Raising a lower bound with batches of operators: 6 electrons in 7 orbitals of thioformaldehyde with its C–S bond stretched to 3.30 Å

Thioformaldehyde (CH₂S, SMILES C=S), with its C–S bond stretched from 1.61 to 3.30 Å. It lies in the yz plane. Bond lengths in Å: C–H3, C–H4 1.08. We keep 6 electrons in 7 delocalized RHF/cc-pVDZ orbitals, named by their main parts, and freeze the other 18. Filled in the mean field: 1 = σ(C–H3) + σ(C–H4) + sp(C), 2 = σ(C–H3) − σ(C–H4), 3 = sp(C). Empty: 4 = pz(S), 5 = px(C), 6 = σ*(C–H3) + σ*(C–H4), 7 = σ*(C–H3) − σ*(C–H4).

Let a_p and b_p remove an up and a down electron from orbital p, and E_pq = a_p†a_q + b_p†b_q. Then H = Σ h_pq E_pq + ½ Σ (pq|rs) (E_pq E_rs − δ_qr E_ps) is defined by these rounded integrals, with h_pq = h_qp and (pq|rs) = (qp|rs) = (rs|pq). Any others are set to zero. That can drop small repulsion integrals, apart from their mean field, which we add to h. With that and the rounding, this H is only a model of the active space. Energies are in millihartree.
h11 = −3289, h22 = −2945, h33 = −2665, h44 = −1071, h55 = −2805, h66 = −2170, h77 = −2205, h13 = 18, h14 = 48, h16 = −364, h27 = −344, h34 = 288, h36 = 133, h46 = 28
(11|11) = 572, (11|22) = 539, (11|33) = 471, (11|44) = 166, (11|55) = 533, (11|66) = 527, (11|77) = 525, (22|22) = 542, (22|33) = 441, (22|44) = 163, (22|55) = 483, (22|66) = 506, (22|77) = 527, (33|33) = 537, (33|44) = 212, (33|55) = 503, (33|66) = 413, (33|77) = 472, (44|44) = 462, (44|55) = 181, (44|66) = 154, (44|77) = 169, (55|55) = 609, (55|66) = 472, (55|77) = 500, (66|66) = 533, (66|77) = 501, (77|77) = 552
(12|12) = 152, (13|13) = 72, (15|15) = 84, (16|16) = 92, (17|17) = 52, (23|23) = 26, (25|25) = 21, (26|26) = 73, (27|27) = 113, (34|34) = 23, (35|35) = 40, (36|36) = 25, (37|37) = 49, (56|56) = 38, (57|57) = 18, (67|67) = 108
(11|13) = −37, (11|14) = −5, (11|16) = 87, (11|27) = 58, (11|34) = −63, (11|36) = −31, (11|46) = −5, (22|13) = −27, (22|14) = −5, (22|16) = 40, (22|27) = 38, (22|34) = −57, (22|36) = −10, (22|46) = −8, (33|13) = 53, (33|14) = −20, (33|16) = 69, (33|27) = 98, (33|34) = −66, (33|36) = −36, (44|13) = 24, (44|16) = 8, (44|27) = 23, (44|34) = 42, (44|36) = −8, (44|46) = 14, (55|13) = 26, (55|14) = −18, (55|16) = 115, (55|27) = 112, (55|34) = −68, (55|36) = −35, (55|46) = −4, (66|13) = −57, (66|16) = 59, (66|27) = 9, (66|34) = −53, (66|36) = −20, (66|46) = −7, (77|14) = −11, (77|16) = 46, (77|27) = 62, (77|34) = −64, (77|36) = −10, (77|46) = −8
(12|23) = −19, (12|26) = −58, (12|37) = 65, (12|47) = −16, (12|67) = 110, (13|14) = −14, (13|16) = −5, (13|27) = 49, (13|34) = −7, (14|27) = −14, (14|34) = 5, (15|35) = 31, (15|45) = −10, (15|56) = 50, (16|27) = 72, (16|34) = −14, (16|36) = −41, (16|46) = 5, (17|23) = 27, (17|24) = −7, (17|26) = 44, (17|37) = 4, (17|67) = −26, (23|24) = −6, (23|26) = 20, (23|37) = 6, (23|67) = −27, (24|26) = −4, (24|67) = 4, (25|57) = 16, (26|37) = −32, (26|47) = 7, (26|67) = −67, (27|34) = −18, (27|36) = −32, (27|46) = 5, (34|36) = 5, (35|45) = −9, (35|56) = 11, (36|46) = −4, (37|47) = −12, (37|67) = 48, (45|56) = −5, (47|67) = −12

E₀ is the lowest energy of this finite-basis H for 6 electrons with total spin 0. ⟨H⟩ is linear in the moments γ_pq = ⟨E_pq⟩ and Γ(pq|rs) = ⟨E_pq E_rs⟩ − δ_qr γ_ps, the spin-free one- and two-electron reduced density matrices (RDMs). As H is real, we can take the state to be real, with γ_pq = γ_qp and Γ(pq|rs) = Γ(rs|pq) = Γ(qp|sr). Minimizing ⟨H⟩ over all values of the moments that meet a chosen set of necessary conditions is a semidefinite program, and gives a lower bound (the variational 2-RDM method, or bootstrap).

Our operators are the excitations E_pq, the triplet excitations M_pq = √6 b_p†a_q, the singlet pairs S_pq = b_q a_p + b_p a_q, the triplet pairs T_pq = √6 a_q a_p, the hole pairs S† and T†, and c_p = √2 a_p and c†. The square roots only clear fractions. Averaging a state over all directions of its spin leaves γ and Γ unchanged, so we always do so, for trial states too. Then γ and Γ determine the averages of our operators' products.

The N-representability conditions that we impose are:
- Sum rules, two for the number of electrons and one for the total spin: Σ γ_pp = 6, Σ_r Γ(pq|rr) = 5γ_pq and Σ_r Γ(pr|rq) = −γ_pq.
- Box bounds: 0 ≤ γ_pp ≤ 2, 0 ≤ Γ(pp|qq) ≤ 4, and any other γ is within ±1 and Γ within ±2.
- ⟨A†A⟩ ≥ 0 for each single operator A above.
- The square O†O has ⟨O†O⟩ ≥ 0 for every real combination O of the operators in a chosen basis, so that their moment matrix ⟨A†B⟩ is positive semidefinite. It has a block for each type of operator, and the constant 1 counts as type E. Complete blocks give the P (S, T), Q (S†, T†) and G (E, M) conditions.

This H is small enough to diagonalize, so we do that first. To make a trial state, we take the main kets of the exact lowest state, and optimize and round their amplitudes. This trial state, which we don't normalize, gives an upper bound. In its kets, pq creates the singlet pair a_p†b_q† + a_q†b_p†, and pp creates a_p†b_p†.
ψ = 200|11 22 33⟩ − 29|11 22 55⟩ − 13|11 33 77⟩ − 12|22 33 55⟩ − 9|11 33 66⟩ + 8|13 22 55⟩ − 8|22 33 66⟩ − 6|11 22 77⟩ + 6|12 33 67⟩ − 6|13 22 66⟩ − 5|11 23 67⟩ − 4|11 22 44⟩ − 4|22 33 77⟩ − 3|11 22 66⟩ + 3|11 27 34⟩ + 2|11 55 77⟩ + 2|16 22 34⟩ − 2|16 27 33⟩ + 2|22 55 66⟩ − |12 33 47⟩ − |12 55 67⟩
Its energy is U ≈ −10889.754, and its correlation energy, counted from its first ket, is 47. The orbitals hold 1.98, 1.98, 1.95, 0.00, 0.05, 0.02 and 0.02 electrons. By the gap we mean U minus the lower bound, and by a gain or loss a rise or fall of the lower bound. We also solve with complete blocks beforehand, and use that bound and E₀ to judge our progress and decide when to stop.

We start from the 151 operators that come nearest to annihilating ψ, and add 7 by a quick search that, after each solve, takes the candidate with the highest estimated gain per operator. That gives this basis:
Block E: all but the constant, E11, E22, E33, E41, E51, E52, E53, E61, E62, E63, E71 and E73
Block M: all but M41, M42, M43, M51, M52, M53, M61, M62, M63, M71, M72 and M73
Block S: all but S11, S12, S13, S22, S23 and S33
Block S†: all but S44†, S45†, S46†, S47†, S56† and S57†
Block T: all but T12, T13 and T23
Block T†: all but T45†, T46†, T47†, T56†, T57† and T67†
Block c: c4, c5, c6, c7
Block c†: c1†, c2†, c3†
The bound is then −10962.6.

For a large molecule, one solve for each operator is too slow, so here we add batches of up to 8. A candidate is an operator or small group that would give its block a negative eigenvalue at the minimizer, and its square is that of the lowest eigenvector. In each round we shortlist up to 80 candidates, by cheap estimates that use ψ. Choices are made before rounding, and ties or very near ties are broken arbitrarily. Gains, losses and computed bounds follow from the rounded gaps, so a very small gain or loss shows as zero. Moments, matrix entries, weights and other diagnostics are each rounded from unrounded values, so they can disagree in the last digits, or show as zero when small. Numbers are computed in floating point unless they are called proved. Proved bounds are rounded outwards, and the windows between them come from the printed numbers, as do percentages. By the minimizer we mean the optimal moments, taken near their analytic centre if they aren't unique.

If a square averages to −v at the minimizer, forcing it up to zero should raise the bound by about kv²/2, where k is its stiffness. A new operator often gains more than that, since it allows other squares too. One extra solve gives the stiffness of every square: 1/k = gᵀ(∇²Φ)⁻¹g, where g is the gradient of that average with respect to the independent moments, and Φ = −μ Σ log det is the interior-point solver's barrier, summed over the blocks and scalar inequalities, at the central path's point with μ = gap/200.

Candidates can overlap, if they push the minimizer the same way. With C_ij = g_iᵀ(∇²Φ)⁻¹g_j, the overlap of two is C_ij/√(C_ii C_jj), and a batch's joint estimate is the maximum of w·v − wᵀCw/2 over weights w ≥ 0. We fill batches in several ways: by violation per operator, by estimate per operator, by whatever adds most to the joint estimate per operator, and by estimate within each of the two most promising blocks, if that gives a full batch that is new. To offset the factors √6, we divide the violations in blocks M, T and T† by 3 before comparing them. We then solve again for each batch and keep the best. The gains of single candidates and pairs are shown only for comparison, and the pairs are mostly those with the lowest and highest overlaps.

The dual solution is a certificate: it writes ⟨H⟩ as the bound plus nonnegative terms, such as weighted squares. A term's slack is its value in ψ, so the slacks add up to the gap and show where the bound, or ψ, falls short. In a tight certificate, an operator's square can therefore have a large weight only if the operator nearly annihilates ψ. A certificate's split into squares isn't unique, so squares that we quote in different places can come from different splits.

Round 1. The gap is 72.8.
Terms with most slack, taking at most one from each block: the square of S11† + 0.7 S22† + 0.58 S33† + 0.24 S77† + … with weight 76 has 16; the square of E16 + 0.95 E27 − 0.49 E14 − 0.45 E34 + … with weight 78 has 11.
The off-diagonal moments that lower the minimizer's energy most, relative to ψ, are Γ(11|34) = 0.45 (0.00 in ψ; coefficient −126 in ⟨H⟩, counting every term with this moment), Γ(22|34) = 0.44 (0.00 in ψ; coefficient −114 in ⟨H⟩), γ27 = 0.05 (0.00 in ψ; coefficient −688 in ⟨H⟩) and Γ(37|37) = −0.70 (−0.06 in ψ; coefficient 49 in ⟨H⟩).
The candidates in any of the batches:
add | lowest eigenvector of the enlarged matrix | eigenvalue −v | eigenvector's square in ψ | k | kv²/2 | gain
1 | 0.9 E34 + 0.3 E43 − 0.2 E36 − 0.3 + … | −0.058 | 0.21 | 370 | 0.6 | 1.0
E11 | 0.9 E34 + 0.3 E43 − 0.2 E36 − 0.1 E11 + … | −0.064 | 0.23 | 280 | 0.6 | 1.1
E33 | 0.9 E34 + 0.3 E43 − 0.2 E36 − 0.1 E33 + … | −0.060 | 0.21 | 320 | 0.6 | 1.0
E41 | 0.9 E27 − 0.3 E34 − 0.1 E41 + 0.1 E46 + … | −0.035 | 0.055 | 190 | 0.1 | 1.8
E51 | 0.8 E15 + 0.4 E56 + 0.3 E65 + 0.1 E51 + … | −0.035 | 0.032 | 3800 | 2.3 | 2.0
E53 | 0.8 E15 + 0.4 E56 + 0.3 E65 + 0.1 E53 + … | −0.028 | 0.027 | 2100 | 0.8 | 1.3
E61 | 0.6 E27 + 0.6 E16 − 0.4 E36 + 0.2 E61 + … | −0.074 | 0.054 | 890 | 2.4 | 10.1
E62 | 0.8 E37 − 0.3 E26 + 0.3 E24 − 0.2 E62 + … | −0.080 | 0.061 | 330 | 1.1 | 4.0
E63 | 0.7 E16 − 0.4 E36 − 0.3 E34 − 0.1 E63 + … | −0.030 | 0.078 | 91 | <0.1 | 2.1
E73 | 0.8 E37 − 0.4 E26 + 0.4 E73 − 0.2 E74 + … | −0.33 | 0.24 | 140 | 7.6 | 14.5
M43 | 0.7 M34 − 0.4 M33 − 0.3 M43 + 0.3 M44 + … | −0.32 | 0.49 | 12 | 0.6 | 2.4
M72 | 0.8 M36 − 0.4 M27 + 0.3 M14 + 0.2 M72 + … | −0.13 | 0.090 | 110 | 0.9 | 2.0
M73 | 0.9 M37 − 0.4 M73 + 0.2 M74 − 0.1 M26 + … | −0.81 | 0.65 | 19 | 6.2 | 10.2
S11 | 0.9 S66 + 0.4 S55 + 0.2 S11 + 0.2 S36 + … | −0.087 | 0.063 | 100 | 0.4 | 1.7
S12 | 0.8 S47 − 0.5 S67 − 0.3 S24 − 0.2 S12 + … | −0.087 | 0.058 | 430 | 1.6 | 4.8
S13 | 0.8 S66 − 0.4 S44 − 0.3 S55 − 0.3 S13 + … | −0.10 | 0.095 | 39 | 0.2 | 2.0
S22 | 0.6 S66 + 0.6 S77 − 0.4 S46 + 0.1 S22 + … | −0.065 | 0.030 | 430 | 0.9 | 2.9
S23 | 0.9 S67 + 0.3 S24 − 0.2 S23 − 0.2 S26 + … | −0.078 | 0.070 | 390 | 1.2 | 2.7
S33 | 0.7 S77 + 0.5 S44 + 0.4 S33 − 0.2 S34 + … | −0.80 | 0.52 | 40 | 13 | 15.2
S44† | 0.8 S33† + 0.3 S34† + 0.3 S77† + 0.3 S44† + … | −0.28 | 0.54 | 42 | 1.6 | 4.3
Some pairs of them:
one | other | overlap | gain from both
1 | E11 | 0.98 | 3.5
1 | E33 | 0.93 | 4.3
1 | E73 | −0.02 | 15.0
E63 | S13 | −0.82 | 3.6
The batches:
filled by | candidates | sum of estimates | joint estimate | gain
most violated | S33; E73; S44†; M73; M43; S13; S12; S11 | 31.2 | 17 | 31.9
highest estimates | S33; E73; M73; E61; E51; S12; S44†; S23 | 35.9 | 23 | 39.6
best joint estimate | S33; E61; M72; E51; S11; E41; E63; S22 | 20.0 | 28 | 41.3
block E only | E73; E61; E51; E62; E53; 1; E33; E11 | 16.0 | 13 | 35.2
We keep E41, E51, E61, E63, M72, S11, S22 and S33.

Round 2. The gap is 31.5.
Terms with most slack: the square of S12† − 0.57 S23† + 0.2 S67† − 0.12 S26† + … with weight 209 has 4.1; the square of M36 + 0.52 M14 − 0.5 M27 − 0.38 M22 + … with weight 24 has 2.6.
Off the diagonal, the energy is lowered most by Γ(11|34) = 0.22 (0.00 in ψ; coefficient −126 in ⟨H⟩), γ16 = 0.04 (0.00 in ψ; coefficient −728 in ⟨H⟩), Γ(22|34) = 0.22 (0.00 in ψ; coefficient −114 in ⟨H⟩) and Γ(26|37) = 0.27 (0.05 in ψ; coefficient −64 in ⟨H⟩).
The candidates in any of the batches:
add | eigenvector | −v | in ψ | k | kv²/2 | gain
1 | 0.7 E14 + 0.4 E34 − 0.3 E27 − 0.08 + … | −0.0022 | 0.025 | 2100 | <0.1 | 0.1
E11 | 0.8 E14 + 0.3 E34 − 0.3 E13 − 0.03 E11 + … | −0.0015 | 0.020 | 2100 | <0.1 | 0.1
E22 | 0.7 E14 − 0.4 E13 + 0.3 E16 − 0.03 E22 + … | −0.0014 | 0.022 | 2800 | <0.1 | 0.1
E33 | 0.6 E14 − 0.5 E27 + 0.4 E34 − 0.05 E33 + … | −0.0049 | 0.031 | 1500 | <0.1 | 0.2
E53 | 0.9 E15 + 0.3 E35 + 0.2 E56 + 0.1 E53 + … | −0.015 | 0.011 | 4600 | 0.5 | 1.1
E62 | 0.8 E37 − 0.4 E17 − 0.4 E26 − 0.2 E62 + … | −0.056 | 0.034 | 1800 | 2.8 | 6.1
E71 | 0.6 E26 − 0.6 E24 + 0.3 E37 + 0.1 E71 + … | −0.016 | 0.020 | 1000 | 0.1 | 0.4
E73 | 0.8 E26 − 0.5 E37 + 0.2 E74 − 0.2 E73 + … | −0.051 | 0.044 | 1400 | 1.8 | 3.8
M61 | 0.6 M36 − 0.6 M16 − 0.5 M27 + 0.1 M61 + … | −0.068 | 0.055 | 730 | 1.7 | 3.1
M63 | 0.7 M27 + 0.5 M16 − 0.3 M55 + 0.1 M63 + … | −0.058 | 0.059 | 450 | 0.8 | 1.3
M73 | 0.8 M37 − 0.3 M26 − 0.3 M32 − 0.1 M73 + … | −0.047 | 0.051 | 440 | 0.5 | 0.7
S12 | 0.7 S67 − 0.6 S47 − 0.2 S26 + 0.2 S12 + … | −0.048 | 0.023 | 1300 | 1.5 | 3.6
S13 | 0.6 S44 + 0.5 S55 − 0.5 S66 + 0.2 S13 + … | −0.10 | 0.051 | 170 | 0.9 | 1.8
S23 | 0.9 S67 + 0.4 S47 − 0.2 S23 + 0.2 S24 + … | −0.046 | 0.031 | 1000 | 1.1 | 2.1
S44† | 0.9 S13† + 0.4 S33† + 0.2 S34† + 0.09 S44† + … | −0.025 | 0.043 | 620 | 0.2 | 0.7
S47† | 0.9 S12† + 0.3 S23† + 0.2 S24† − 0.1 S47† + … | −0.020 | 0.027 | 1200 | 0.2 | 0.7
Some pairs of them:
one | other | overlap | gain from both
1 | E22 | 0.95 | 0.8
E11 | E22 | 0.97 | 0.2
E62 | S12 | −0.09 | 8.9
S12 | S23 | −0.25 | 7.6
The batches:
filled by | candidates | sum of estimates | joint estimate | gain
most violated | S13; E62; E73; S12; S23; S44†; M61; S47† | 10.2 | 7.6 | 16.1
highest estimates | E62; E73; M61; S12; S23; S13; M63; E53 | 11.1 | 7.8 | 16.2
best joint estimate | E62; S12; M61; S23; S13; E73; E53; M73 | 10.8 | 7.9 | 16.0
block E only | E62; E73; E53; E71; E33; 1; E22; E11 | 5.2 | 3.5 | 13.0
We keep E53, E62, E73, M61, M63, S12, S13 and S23. To see why E26 and E62 go together, note that E26|11 33 66⟩ = E62|11 22 33⟩. These kets have amplitudes −9 and 200 in ψ, so they cancel in E26 + 0.045 E62. Its square averages to 0.0021 in ψ, against 0.0059 for E26 alone. The new certificate has E62 in the square of E26 + 0.72 E17 − 0.69 E37 + 0.11 E62 + …, with weight 84, and its cross terms with E62 supply −13 of the coefficient −64 of Γ(26|37) in ⟨H⟩.

Round 3. The gap is 15.29.
Slack in each block or other part of the certificate, leaving out any that rounds to zero: E 5.3, M 3.5, S 3.2, S† 2.2, T 1.1.
Terms with most slack: the square of M11 + 0.75 M13 − 0.41 M27 + 0.31 M36 + … with weight 54 has 1.9; the square of E27 + 0.53 E16 − 0.25 E44 + 0.2 E13 + … with weight 185 has 1.3.
The candidates in any of the batches:
add | eigenvector | −v | in ψ | k | kv²/2 | gain
1 | 0.7 E27 − 0.5 E34 − 0.3 E14 + 0.08 + … | −0.0041 | 0.011 | 5600 | 0.05 | 0.24
1, E33 | 0.6 E27 − 0.3 E14 + 0.3 E33 − 0.5 + … | −0.011 | 0.0093 | 6900 | 0.42 | 1.42
E11 | 0.6 E27 − 0.5 E34 + 0.3 E16 + 0.04 E11 + … | −0.0036 | 0.011 | 5400 | 0.03 | 0.20
E22 | 0.7 E27 − 0.5 E34 − 0.3 E14 + 0.04 E22 + … | −0.0038 | 0.011 | 5200 | 0.04 | 0.21
E22, E33 | 0.4 E27 + 0.4 E33 + 0.4 E55 − 0.4 E22 + … | −0.022 | 0.011 | 1400 | 0.34 | 1.52
E71 | 0.6 E17 + 0.6 E26 − 0.4 E24 + 0.04 E71 + … | −0.0021 | 0.0028 | 15000 | 0.03 | 0.16
M43 | 0.5 M55 + 0.4 M44 − 0.4 M22 − 0.04 M43 + … | −0.0081 | 0.014 | 280 | 0.01 | 0.16
M62 | 0.5 M23 − 0.5 M74 − 0.4 M12 + 0.03 M62 + … | −0.0017 | 0.016 | 1200 | <0.01 | 0.02
M73 | 0.7 M37 − 0.4 M24 + 0.3 M23 − 0.07 M73 + … | −0.010 | 0.028 | 630 | 0.03 | 0.05
S46† | 0.8 S13† − 0.6 S11† − 0.2 S16† − 0.04 S46† + … | −0.0030 | 0.0085 | 6500 | 0.03 | 0.09
S47† | 0.9 S12† − 0.3 S17† − 0.1 S23† − 0.06 S47† + … | −0.0053 | 0.0074 | 8500 | 0.12 | 0.34
T23 | 0.8 T37 − 0.5 T24 + 0.3 T47 + 0.019 T23 + … | −0.0016 | 0.018 | 880 | <0.01 | 0.02
Some pairs of them:
one | other | overlap | gain from both
1 | E11 | 0.98 | 0.74
1 | E22 | 0.98 | 0.87
1, E33 | M62 | −0.20 | 1.43
1, E33 | S47† | 0.10 | 1.70
The batches:
filled by | candidates | sum of estimates | joint estimate | gain
most violated | E22, E33; S47†; 1; E11; M73; S46†; M43 | 0.61 | 0.50 | 2.09
highest estimates | 1, E33; S47†; E22; E11; E71; S46†; M73 | 0.70 | 0.55 | 2.40
best joint estimate | 1, E33; S47†; E71; T23; S46†; M43; M62 | 0.61 | 0.60 | 2.13
We keep the constant, E11, E22, E33, E71, M73, S46† and S47†.

With 24 operators added, the bound is −10902.64 and the gap is 12.89. We stop here, because little is left to gain in this way.

To judge what completing one block would gain, we can add up kv²/2 over the negative eigenvectors that it would have at the last minimizer:
block | lowest eigenvalue | Σ kv²/2 | gain
E | 0 | 0 | 0.00
M | −0.0068 | 0.03 | 0.18
S† | −0.00078 | 0.01 | 0.07
T | −0.0016 | 0.01 | 0.09
T† | 0.0031 | 0 | 0.00
Completing every block, which gives all of P, Q and G, would leave a gap of 12.56. Adding the T1 and T2 conditions as well, ⟨O†O + OO†⟩ ≥ 0 for every cubic O, would leave 1.762.

The sum-of-squares certificate for the conditions that we chose, rounded to rational numbers and verified in exact arithmetic, proves E₀ ≥ −10902.65. These are some of its main squares:
weight | operator | slack
224 | E27 + 0.62 E16 + 0.31 E55 − 0.66 + … | 1.3
160 | S67 − 0.1 S47 + 0.09 S12 − 0.08 S17 + … | 0.2
150 | E26 + 0.55 E17 − 0.49 E37 − 0.45 E21 + … | 0.7
102 | S11† + 0.43 S22† + 0.35 S13† + 0.33 S33† + … | 0.8
92 | S77 + 0.31 S66 + 0.09 S22 − 0.08 S46 + … | 0.7
86 | S13† − 0.38 S22† + 0.2 S16† + 0.19 S33† + … | 0.6
Since E27 takes an electron from the nearly empty orbital 7, it nearly annihilates ψ, and its square averages to only 0.016 there.
Note that S67|12 33 67⟩ = −2 S12|11 22 33⟩ and S67|16 27 33⟩ = S12|11 22 33⟩. In ψ, |12 33 67⟩, |16 27 33⟩ and |11 22 33⟩ have amplitudes 6, −2 and 200, so they cancel in S67 + 0.07 S12. Its square averages to 0.0049 in ψ, against 0.014 for S67 alone.
Since E26 takes an electron from the nearly empty orbital 6, it nearly annihilates ψ, and its square averages to only 0.0059 there.

With the trial state, we have proved −10902.65 ≤ E₀ ≤ −10889.75, a window of 12.90, or 27% of ψ's correlation energy. Our earlier diagonalization gave E₀ ≈ −10891.41, so the lower bound is off by 11.24 and the upper by 1.66.